Frustrating spins 1/2 and 3/2 on a gyroelongated triangular pyramid

Sites 1, 2, 3 have spin s = 3/2; sites 4, 5, 6, 7 have spin s = 1/2. H = Σ J Sᵢ·Sⱼ over 15 bonds:
J = 1 on 1–4, 1–5, 1–7, 2–5, 2–6, 2–7, 3–4, 3–6, 3–7
J = x on 1–2, 1–3, 2–3, 4–5, 4–6, 5–6
As x rises from 0, bound the first point x* at which the ground state's total spin changes.

Bounds are rounded outwards (lower ones down, upper ones up), and the intercepts and slopes of the states' lines are rounded up. Percentages come from the printed bounds.

Write H = A + xB. For x ≤ 0, Lieb–Mattis applies to the sublattices {1,2,3} and {4,5,6,7}, of spins 3×3/2 = 9/2 and 4×1/2 = 2, so S = 5/2. Let E be the lowest energy with S = 5/2, and F that of the other 6 sectors. Certified diagonalization (<0.1 s) gives, at x = 0:
S | multiplets | energy ≥ | slope ⟨B⟩ ≤
1/2 | 29 | −5.947 | −1.183
3/2 | 46 | −7.285 | 2.433
5/2 | 45 | −8.624 | 7.063
7/2 | 32 | −5.988 | 7.224
9/2 | 17 | −2.620 | 7.453
11/2 | 6 | 1.383 | 7.501
The one sector left out has energy ≥ 6.749.

Split B into solvable pieces, with S(…) summing spins:
  0.5 S(1,2,3)² ≥ 0.5×(1/2)×(3/2) = 0.375
  0.5 S(4,5,6)² ≥ 0.5×(1/2)×(3/2) = 0.375
Subtract the squares' s(s+1) terms, 1.5×3.75 + 1.5×0.75 = 6.75. So B ≥ 0.375 + 0.375 − 6.75 = −6. By Weyl, F ≥ −7.285 − 6x while E's state at x = 0 gives E ≤ −8.623 + 7.063x, so x* ≥ 1.338/13.063 ≥ 0.102.

E and F are concave, so they lie above their chords and below their states' lines ⟨A⟩ + x⟨B⟩. The spin holds while one of E's lines is under F's chords, and has changed once one of F's lines is under E's chords. A coarse scan first finds the spin changed at x = 0.5, so start there.
x = 0.5: E ≥ −5.37 with line −8.023 + 5.308x, and F ≥ −6.875 (S = 1/2) with line −5.38 − 2.987x.
  −8.623 + 7.063x minus F's chord is −1.338 at 0 and 1.7835 at 0.5, so x* ≥ 0.5×1.338/3.1215 ≥ 0.21.
  S = 3/2's line from x = 0, −7.284 + 2.433x, minus E's chord is 1.34 at 0 and −0.6975 at 0.5, so x* ≤ 0.5×1.34/2.0375 ≤ 0.33.
x = 0.3: E ≥ −6.573 with line −8.521 + 6.5x, and F ≥ −6.633 (S = 3/2) with line −7.172 + 1.801x.
  −8.521 + 6.5x minus F's chord is −1.236 at 0 and 0.062 at 0.3, so x* ≥ 0.3×1.236/1.298 ≥ 0.2856.
  −7.172 + 1.801x minus E's chord is 1.452 at 0 and −0.0587 at 0.3, so x* ≤ 0.3×1.452/1.5107 ≤ 0.2884.
x = 0.287: E ≥ −6.657 with line −8.5343 + 6.5415x, and F ≥ −6.6563 (S = 3/2) with line −7.1861 + 1.8463x.
  [0, 0.287] is safe: at worst, at 0.287, −6.6568 < −6.6563.
  −8.5343 + 6.5415x minus F's chord is −0.0005895 at 0.287 and 0.06115 at 0.3, so x* ≥ 0.287 + 0.013×0.0005895/0.0617395 ≥ 0.2871.
  −7.1861 + 1.8463x minus E's chord is 0.0007881 at 0.287 and −0.05921 at 0.3, so x* ≤ 0.287 + 0.013×0.0007881/0.0599981 ≤ 0.2872.

So 0.2871 ≤ x* ≤ 0.2872. The width is 0.035% of the lower end, and Weyl's bound reached 36% of that end. To first order in x, S = 3/2 would cross at (−7.285 + 8.624)/(7.063 − 2.433) ≈ 0.289. Classical spins start to cant near 0.269. Further diagonalization finds a ground state with S = 3/2 at x = 0.288; S = 1/2 at x = 0.5, 1, 1.5, 2, 3, 5 and 10.